Lowest level of a polyomino of 16 squares with free, hard and attractive walls

· · · A B · ·
· · · C D E ·
F G H I J K L
· M N O P · ·

In the union of these 16 unit squares, a particle has the energy ∫|∇ψ|² + ∮αψ², so that ∂ψ/∂n + αψ = 0 on the boundary. Here α = −2 along the left of F; α = ∞ (hard, ψ = 0) along the bottom of MNOP and the top of E; and α = 0 (free, or Neumann) on every other wall. Bound the lowest eigenvalue λ, in the continuum, and decide its sign. Which shared edges matter most to the lower bound?

Bounds are rounded outwards (lower ones down, upper ones up). Gaps and losses come from the printed numbers.

Along a straight run of squares, the energy per unit probability is at least the lowest level of an interval with the same length and end coefficients.

direction | runs | length | α at the ends | level ≥
along x | AB | 2 | 0, 0 | 0
along x | CDE | 3 | 0, 0 | 0
along x | FGHIJKL | 7 | −2, 0 | −4.0001
along x | MNOP | 4 | 0, 0 | 0
along y | ACIO, BDJP | 4 | 0, ∞ | 0.1542
along y | EK, GM, HN | 2 | 0, ∞ | 0.6168
along y | F, L | 1 | 0, 0 | 0

No square's two runs are cheaper than F's, so slicing gives λ ≥ −4.0001.

From above, try a piecewise bilinear ψ with these corner values:

 ·  ·  ·  0  0  0  ·  ·
 ·  ·  ·  0  0  0  0  ·
16  2  0  0  0  0  0  0
16  1  0  0  0  0  0  0
 ·  0  0  0  0  0  ·  ·

Summed over A to P, ∫|∇ψ|² = (0 + 0 + 0 + 0 + 0 + 1264 + 16 + 0 + 0 + 0 + 0 + 0 + 4 + 0 + 0 + 0)/6 = 214 and ∫ψ² = (0 + 0 + 0 + 0 + 0 + 3388 + 28 + 0 + 0 + 0 + 0 + 0 + 4 + 0 + 0 + 0)/36 = 95. The integral of ψ² is 256 where α = −2. So λ ≤ −298/95 ≤ −3.136.

Hersch's method gives each shared edge its own number p, and adds p∫ψ² over that edge to the energy on one side and −p∫ψ² on the other, which changes nothing in total. Each square then separates into intervals with these Robin coefficients at their ends (α at walls), and λ is at least the lowest square's level. The table gives each interval's two coefficients and its ground state, with rounded constants and coordinates measured within the square, and adds up the exact levels, each rounded down.

square | x ends: ground state | y ends: ground state | level ≥
A | (0, 0.52): cos(0.664x) | (−2.04, 0): cosh(2.10(1−y)) | 0.4411 − 4.4179 = −3.9768
B | (−0.52, 0): cosh(0.790(1−x)) | (−1.74, 0): cosh(1.83(1−y)) | −0.6239 − 3.3548 = −3.9787
C | (0, 2.18): cos(1.10x) | (−2.27, 2.04): cosh(2.27(1−y) + 1.5) | 1.2156 − 5.1648 = −3.9492
D | (−2.18, 2.42): sinh(2.18(1−x) + 1.5) | (−0.2, 1.74): sin(0.879(1−y) + 0.47) | −4.7396 + 0.7730 = −3.9666
E | (−2.42, 0): cosh(2.46(1−x)) | (−0.19, ∞): sin(1.44(1−y)) | −6.0314 + 2.0723 = −3.9591
F | (−2, 2.28): sinh(2.00(1−x) + 1.4) | (0, 0): 1 | −3.9804
G | (−2.28, 2.11): cosh(2.28(1−x) + 1.6) | (2.33, 0): cos(1.12(1−y)) | −5.2069 + 1.2589 = −3.9480
H | (−2.11, 2.5): sinh(2.10(1−x) + 1.2) | (0.53, 0): cos(0.670(1−y)) | −4.4295 + 0.4483 = −3.9812
I | (−2.5, 2.09): cosh(2.50(1−x) + 1.2) | (0.88, 2.27): sin(1.51(1−y) + 0.59) | −6.2651 + 2.2828 = −3.9823
J | (−2.09, 2.03): cosh(2.09(1−x) + 2.1) | (0.21, 0.2): cos(0.630y − 0.32) | −4.3721 + 0.3963 = −3.9758
K | (−2.03, 1.92): cosh(2.03(1−x) + 1.8) | (0, 0.19): cos(0.423y) | −4.1290 + 0.1785 = −3.9505
L | (−1.92, 0): cosh(1.99(1−x)) | (0, 0): 1 | −3.9710
M | (0, 2.29): cos(1.12x) | (∞, −2.33): sinh(2.28y) | 1.2476 − 5.2073 = −3.9597
N | (−2.29, 2.08): cosh(2.29(1−x) + 1.5) | (∞, −0.53): sin(1.13y) | −5.2546 + 1.2845 = −3.9701
O | (−2.08, 2.41): sinh(2.08(1−x) + 1.3) | (∞, −0.88): sin(0.593y) | −4.3061 + 0.3514 = −3.9547
P | (−2.41, 0): cosh(2.45(1−x)) | (∞, −0.21): sin(1.42y) | −5.9850 + 2.0289 = −3.9561

Hence λ ≥ −3.9823, set by I. Subdividing tightens this. Each row below uses the optimal p on its grid for the lower bound, and Rayleigh–Ritz with piecewise biquadratic functions for the upper one. The best trial state's kinetic energy is 4.12. Graded parts grow as 1:3:5:… from both ends.

parts per side | numbers p | functions | lower | upper | gap/kinetic energy | time
1 | 21 | 75 | −3.9799 | −3.9039 | 1.8% | 7 ms
2 equal | 106 | 279 | −3.9760 | −3.9644 | 0.28% | 10 ms
4 graded | 468 | 1071 | −3.9727 | −3.9699 | 0.068% | 40 ms
8 graded | 1960 | 4191 | −3.97167 | −3.97112 | 0.013% | 0.2 s
16 graded | 8016 | 16575 | −3.97137 | −3.97124 | 0.0032% | 0.9 s

The attraction pulls λ below zero, which the bilinear trial state is the first to prove.

The undivided squares give −3.980 with optimal p. Here one edge at a time is held at p = 0, a plain Neumann cut, and the others are re-optimized.

edge | size of its best p | λ ≥ | loss
F–G | 2.29 | −4.266 | 0.286
G–M | 2.33 | −4.000 | 0.020
G–H | 2.11 | −3.983 | 0.003
M–N | 2.30 | −3.981 | 0.001
H–I | 2.50 | −3.980 | <0.001
H–N or A–B | 0.52 | −3.980 | <0.001
N–O | 2.08 | −3.980 | <0.001
C–I | 2.28 | −3.980 | <0.001
I–O | 0.89 | −3.980 | <0.001
C–D | 2.18 | −3.980 | <0.001
I–J | 2.09 | −3.980 | <0.001
O–P or D–E | 2.42 | −3.980 | <0.001
A–C or J–K | 2.04 | −3.980 | <0.001
B–D | 1.74 | −3.980 | <0.001

No other edge costs more than the last row. The largest p, 2.50 at H–I, isn't the most needed: its two squares hold <0.1% of the best trial state, and those of F–G hold 99.9%.